The total spin of the ground state of a Heisenberg magnet on an open ladder of four rungs

Site i has spin sᵢ and spin vector Sᵢ (ħ = 1). How large can the total spin of a ground state be, and how much does a larger spin cost?
  (a) H = S₁·S₂ + S₁·S₃ + S₂·S₄ + S₃·S₄ + S₃·S₅ + S₄·S₆ + S₅·S₆ + S₅·S₇ + S₆·S₈ + S₇·S₈, with spin 3/2 on sites 1, 2, 7 and 8; 1/2 on sites 3, 4, 5 and 6
  (b) H = 2S₁·S₂ + S₁·S₃ + S₂·S₄ + 3S₃·S₄ + 2S₃·S₅ + 2S₄·S₆ + 3S₅·S₆ + S₅·S₇ + S₆·S₈ + 2S₇·S₈, with all spins 1/2

Bounds are rounded outwards (lower ones down, upper ones up). Percentages come from the rounded numbers as printed.

(a) First take the state with
  S₁ + S₄ (spin 2) and S₂ + S₃ (spin 2) coupled to spin 0, with scalar product −6
  S₅ + S₈ (spin 2) and S₆ + S₇ (spin 2) coupled to spin 0, with scalar product −6
In a group of sites at its largest spin p, Sᵢ acts as sᵢ/p times the group's spin, and an inner bond gives sᵢsⱼ. A bond between separate factors of the state gives ⟨Sᵢᶻ⟩⟨Sⱼᶻ⟩. This gives ⟨H⟩ = −27/8 − 9/8 − 9/8 − 3/8 − 3/8 − 9/8 − 9/8 − 27/8 = −12.

If the spins of two groups of sites add up to p ≥ q, the scalar product of their spin vectors is at least −q(p + 1). Two groups of sites whose spins add up to p and q have, at total spin S, a scalar product of at least [S(S+1) − p(p+1) − q(q+1)]/2. When a block's field μ equals one of its allowed values of S, S(S+1)/2 − μS is least there. A multiplet of spin 2 or more has a member with Σᵢ Sᵢᶻ ≥ 2. On it, write H as the sum of the left sides in
  (1/3)[S₁·S₂ − (S₁ + S₂)ᶻ] ≥ (1/3)[(2 − 2·(15/4))/2 − 1] = −5/4
  (1/3)[S₇·S₈ − (S₇ + S₈)ᶻ] ≥ −5/4
  (1/3)S₃·(S₁ + S₅) ≥ −(1/3)·(1/2)·3 = −1/2
  (1/3)S₄·(S₂ + S₆) ≥ −1/2
  (1/3)S₅·(S₃ + S₇) ≥ −1/2
  (1/3)S₆·(S₄ + S₈) ≥ −1/2
  (2/3)[(S₁ + S₄)·(S₂ + S₃) − (S₁ + S₂ + S₃ + S₄)ᶻ] ≥ (2/3)[(2 − 2·6)/2 − 1] = −4
  (1/3)[(S₃ + S₆)·(S₄ + S₅) − (S₃ + S₄ + S₅ + S₆)ᶻ] ≥ (1/3)[(2 − 2·2)/2 − 1] = −2/3
  (2/3)[(S₅ + S₈)·(S₆ + S₇) − (S₅ + S₆ + S₇ + S₈)ᶻ] ≥ −4
  Σᵢ Sᵢᶻ ≥ 2
The shared terms add up: 1/3 + 2/3 = 1 for S₁·S₂, S₇·S₈, S₁·S₃, S₂·S₄, S₅·S₇, S₆·S₈, S₅·S₆; −1/3 − 2/3 + 1 = 0 for S₁ᶻ, S₂ᶻ, S₇ᶻ, S₈ᶻ, S₆ᶻ, S₅ᶻ; 1/3 + 1/3 + 1/3 = 1 for S₃·S₅, S₄·S₆; 2/3 + 1/3 = 1 for S₃·S₄; −2/3 − 1/3 + 1 = 0 for S₄ᶻ, S₃ᶻ. So its energy is at least −67/6 ≥ −11.1667.

Every ground state therefore has spin at most 1, and reaching spin 2 costs at least −67/6 + 12 = 5/6 ≥ 0.8333. Numerically (uncertified) the two energies are −12.179 and −10.195, so that is 42% of the true cost.

(b) First take 3a + 2b + c + d, where a = (1,2)(3,4)(5,6)(7,8), b = (1,2)(3,5)(4,6)(7,8), c = (1,2)(3,4)(5,7)(6,8), d = (1,3)(2,4)(5,6)(7,8) are products of singlets (↑↓ − ↓↑)/√2. Between two of them, Sᵢ·Sⱼ is −3/4 or 3/4 times the overlap if their bonds link i to j in an odd or even number of steps, and otherwise 0. So
  ⟨a|H|a⟩ = (3/4)(−2 − 3 − 3 − 2) = −15/2
  ⟨a|b⟩ = 1/2, ⟨a|H|b⟩ = (3/8)(−2 − 3 − 2 − 2 − 3 − 2) = −21/4
  ⟨a|c⟩ = 1/2, ⟨a|H|c⟩ = (3/8)(−2 − 3 − 3 − 1 − 1 − 2) = −9/2
  ⟨a|d⟩ = 1/2, ⟨a|H|d⟩ = (3/8)(−2 − 1 − 1 − 3 − 3 − 2) = −9/2
  ⟨b|H|b⟩ = (3/4)(−2 − 2 − 2 − 2) = −6
  ⟨b|c⟩ = 1/4, ⟨b|H|c⟩ = (3/16)(−2 − 3 − 2 − 2 − 3 − 1 − 1 − 2) = −3
  ⟨b|d⟩ = 1/4, ⟨b|H|d⟩ = (3/16)(−2 − 1 − 1 − 3 − 2 − 2 − 3 − 2) = −3
  ⟨c|H|c⟩ = (3/4)(−2 − 3 − 1 − 1) = −21/4
  ⟨c|d⟩ = 1/4, ⟨c|H|d⟩ = (3/16)(−2 − 1 − 1 − 3 − 3 − 1 − 1 − 2) = −21/8
  ⟨d|H|d⟩ = (3/4)(−1 − 1 − 3 − 2) = −21/4
and ⟨H⟩ = [9·(−15/2) + 12·(−21/4) + 6·(−9/2) + 6·(−9/2) + 4·(−6) + 4·(−3) + 4·(−3) − 21/4 + 2·(−21/8) − 21/4]/[9 + 12·(1/2) + 6·(1/2) + 6·(1/2) + 4 + 4·(1/4) + 4·(1/4) + 1 + 2·(1/4) + 1] = −993/118 ≤ −8.4152.

A multiplet of spin 1 or more has a member with Σᵢ Sᵢᶻ ≥ 1. On it, write H as the sum of the left sides in
  S₁·S₂ − (S₁ + S₂)ᶻ ≥ (2 − 2·(3/4))/2 − 1 = −3/4
  S₇·S₈ − (S₇ + S₈)ᶻ ≥ −3/4
  (S₁ + S₄)·(S₂ + S₃) − (S₁ + S₂ + S₃ + S₄)ᶻ ≥ (2 − 2·2)/2 − 1 = −2
  (S₃ + S₆)·(S₄ + S₅) ≥ −1·2 = −2
  (S₃ + S₆)·(S₄ + S₅) − (S₃ + S₄ + S₅ + S₆)ᶻ ≥ −2
  (S₅ + S₈)·(S₆ + S₇) − (S₅ + S₆ + S₇ + S₈)ᶻ ≥ −2
  2Σᵢ Sᵢᶻ ≥ 2
Here 1 + 1 = 2 for S₁·S₂, S₇·S₈, S₃·S₅, S₄·S₆; −1 − 1 + 2 = 0 for S₁ᶻ, S₂ᶻ, S₇ᶻ, S₈ᶻ, S₄ᶻ, S₃ᶻ, S₆ᶻ, S₅ᶻ; 1 + 1 + 1 = 3 for S₃·S₄, S₅·S₆. So its energy is at least −15/2 = −7.5.

Every ground state therefore has spin 0, and reaching spin 1 costs at least −15/2 + 993/118 = 54/59 ≥ 0.9152. Numerically the two energies are −8.464 and −6.669, so that is 51% of the true cost.